Sums of squares for a spin-½ chain with XIX, XZ and Z terms

Each site n ∈ ℤ has a spin ½, with Pauli matrices Xₙ, Yₙ, Zₙ, and

H = Σₙ [XₙXₙ₊₂ − 0.5 (XₙZₙ₊₁ + Zₙ)].

Bound the ground-state energy per site, e, by writing H as a constant plus squares.

Bounds are rounded outwards (lower ones down, upper ones up), but values after ≈ are rounded to the nearest. Gaps come from the printed numbers.

Term by term, e ≥ −2. Anticommuting terms do better, with a term shared among its translates where that helps: (X₁X₃ − 0.5Z₁)² = 1.25 and (−0.25X₁Z₂ − 0.25X₂Z₃)² = 0.125, so e ≥ −√1.25 − √0.125 ≥ −1.472.

A square A†A has a nonnegative mean, and a Pauli string's lies in [−1, 1]. Write ≃ for equality once summed over translates.
A = 1 − X₁Z₂ − Z₂X₃ + X₁X₃ has A†A = 4 − 4X₁Z₂ − 4Z₂X₃ + 4X₁X₃ ≃ 4 − 4X₁Z₂ − 4Z₁X₂ + 4X₁X₃.
B = 2 + iX₁Y₂ − 12X₁Z₂ − 3Y₁Y₂ − 3iY₁Z₂ − iY₂X₃ + 3Y₂Y₃ − 12Z₂X₃ − 3iZ₂Y₃ has B†B = 330 − 78Z₁ − 78Z₃ − 48X₁Z₂ − 12Y₁Y₂ + 78Z₁X₂ − 78X₂Z₃ + 12Y₂Y₃ − 48Z₂X₃ + 286X₁X₃ ≃ 330 − 156Z₁ − 126X₁Z₂ + 30Z₁X₂ + 286X₁X₃.
The summand of H is then ≃ (15/632) A†A + (1/316) B†B − 90/79 − (1/158) Z₁ − (1/158) X₁Z₂, so e ≥ −90/79 − 1/158 − 1/158 = −91/79 ≈ −1.1519.

Matrix-product states of bond dimension χ give e ≤ −1.11545 (χ = 2 to 32). From its unrounded means, the best has ⟨A†A⟩ = 0.368 and ⟨B†B⟩ = 5.62. With their weights these contribute 0.0087 + 0.0178 = 0.0265 to its excess of about 0.0364 over −91/79, and the leftover strings the rest. The best product state found has −1.11290, which puts the correlation energy at about 0.00255. Gaps to −1.11545 below are fractions of that.

A semidefinite program finds the best squares built from all strings, of limited length, in a window of sites, with leftover terms of H bounded by their size:

most factors | most sites spanned | window | strings | e ≥ | gap | time
1 | 1 | 4 | 13 | −1.551 | 171× | 0.01 s
1 | 1 | 12 | 37 | −1.547 | 169× | 0.02 s
2 | 2 | 4 | 40 | −1.128 | 492% | 0.03 s
2 | 2 | 10 | 112 | −1.1214 | 233% | 0.4 s
2 | 3 | 6 | 100 | −1.1167 | 49% | 0.2 s
3 | 3 | 4 | 112 | −1.1219 | 253% | 0.2 s
3 | 3 | 6 | 208 | −1.11558 | 5.1% | 2 s
2 | 3 | 10 | 184 | −1.11639 | 37% | 2 s

So −1.11558 ≤ e ≤ −1.11545. The lower bound comes from the row (3, 3, 6), by a separate certificate that is not printed. The row (2, 3, 6) falls from −1.1167 to −1.1175 when the squares may not use XₙZₙ₊₁ anywhere, −1.1174 without XₙXₙ₊₂, −1.1173 without ZₙXₙ₊₁, −1.1173 without XₙYₙ₊₁, −1.1172 without XₙXₙ₊₁, −1.1171 without Xₙ, −1.1171 without Yₙ and −1.1170 without the identity. Other strings, which it uses no more than these, were not tested.

uncertified mean | best row's optimum | trial state
XₙXₙ₊₂ | −0.900 | −0.900
XₙZₙ₊₁ | 0.205 | 0.208
Zₙ | 0.227 | 0.223
ZₙXₙ₊₁ | −0.196 | −0.200